Bosons at fillings 1, 3/2 and 6 of the lowest Landau level, with softened Coulomb repulsion and a contact force

Spinless bosons on the infinite plane are confined to the lowest Landau level, with ν particles per flux quantum. Lengths are in magnetic lengths. The Coulomb law is softened over a length 1.5. The pair potential is v(r) = 0.5 × 1/√(r² + 2.25), with transform v̂(k) = 0.5 × 2π exp(−1.5k)/k. A contact force adds the pseudopotential V₀ = 1. We bound ε, the least interaction energy per particle less the uniform mean field, in this projected model.

Bounds are rounded outwards: lower ones and their terms down, and upper ones (the trial states' energies) up. Gaps and percentages come from the printed numbers.

The guiding centres Rⱼ have a structure factor s = ⟨|Σⱼ exp(ik·Rⱼ)|²⟩/N ≥ 0, averaged over angles and without the mean density's peak. Write x = k² and [f] = ∫s f exp(−x/2) dx. A particle has on average aₘ = 2ν − 2(−1)ᵐ + [Lₘ] ≥ 0 partners of relative angular momentum m, with Laguerre's Lₘ(x). The statistics make aₘ = 0 for odd m. With U = 1 + v̂/(4π), ε = ε₀ + [U]/2, where ε₀ = −½∫U exp(−x/2) dx = −1.129, rounded down. Since s ≥ 0, any W ≤ U has [W] ≤ [U]. A certificate is a W whose moment the constraints bound from below. Interval arithmetic proves each inequality for all x > 0.

ν = 1.
W = −0.17L₁ + 0.02L₃ = −0.15 + 0.11x + 0.06x²/2 − 0.02x³/6 ≤ U

x | 0.5 | 1 | 2 | 4 | 7.4 | 10 | 15
U | 1.122 | 1.056 | 1.021 | 1.006 | 1.002 | 1.001 | 1.000
W | −0.088 | −0.013 | 0.163 | 0.557 | 0.956 | 0.617 | −3.000

So [W] = 0.3 + 0.3ν, and ε ≥ −1.129 + 0.300 = −0.829.

ν = 3/2.
W = −0.179L₁ + 0.022L₃ = −0.157 + 0.113x + 0.066x²/2 − 0.022x³/6 ≤ U

x | 0.5 | 1 | 2 | 4 | 7.4 | 10 | 15
U | 1.122 | 1.056 | 1.021 | 1.006 | 1.002 | 1.001 | 1.000
W | −0.093 | −0.015 | 0.172 | 0.588 | 1.000 | 0.606 | −3.412

So [W] = 0.314 + 0.314ν, and ε ≥ −1.129 + 0.392 = −0.737.

ν = 6. Use the same certificate.

So [W] = 0.314 + 0.314ν, and ε ≥ −1.129 + 1.099 = −0.030.

From above, a condensate with one vortex in each cell of area 2π has ε = νΣU(G²) exp(−G²/2), over nonzero reciprocal vectors. The triangular lattice's first shells, of six each, have G² = 4π/√3 times 1, 3 and 4, where U = 1.002, 1.000 and 1.000. The table sums all shells, unrounded.

State | ν = 1 | ν = 3/2 | ν = 6
triangular vortex lattice | 0.16 | 0.24 | 0.96
square vortex lattice | 0.19 | 0.28 | 1.09

Optimized lower bounds follow, first from the pair constraints up to a given m, and last with one group of them left out.

Constraints | ν = 1 | ν = 3/2 | ν = 6 | Time
s ≥ 0 alone | −1.13 | −1.13 | −1.13 | –
m ≤ 1 | −1.13 | −1.13 | −1.13 | 0.02 s
m ≤ 3 | −0.82 | −0.74 | −0.03 | 0.03 s
m ≤ 5 | −0.78 | −0.70 | 0.01 | 0.04 s
m ≤ 7 | −0.78 | −0.70 | 0.01 | 0.06 s
m ≤ 11 | −0.78 | −0.70 | 0.02 | 0.06 s
m ≤ 15 | −0.78 | −0.70 | 0.02 | 0.09 s
m ≤ 19 | −0.78 | −0.70 | 0.02 | 0.09 s
m ≤ 19 without the statistics' zeros | −1.13 | −1.13 | −1.13 | –
m ≤ 19 without aₘ ≥ 0 | −0.81 | −0.73 | −0.01 | –

With gaps relative to |ε₀|:
At ν = 1, −0.78 ≤ ε ≤ 0.16 (83%).
At ν = 3/2, −0.70 ≤ ε ≤ 0.24 (83%).
At ν = 6, 0.02 ≤ ε ≤ 0.96 (83%).

The first amplitudes at the relaxations' optima are uncertified, and 0 means under 0.0005.

m | 0 | 2 | 4 | 6
pseudopotential Vₘ | 1.22 | 0.144 | 0.113 | 0.0953
ν = 1: aₘ with pair constraints | 0.72 | 7.38 | 0 | 4.36
in the best trial state | 2.32 | 6.13 | 0 | 8.57
ν = 3/2: aₘ with pair constraints | 1.87 | 10.47 | 0 | 8.32
in the best trial state | 3.48 | 9.20 | 0 | 12.86
ν = 6: aₘ with pair constraints | 12.30 | 38.12 | 0 | 46.07
in the best trial state | 13.92 | 36.79 | 0 | 51.43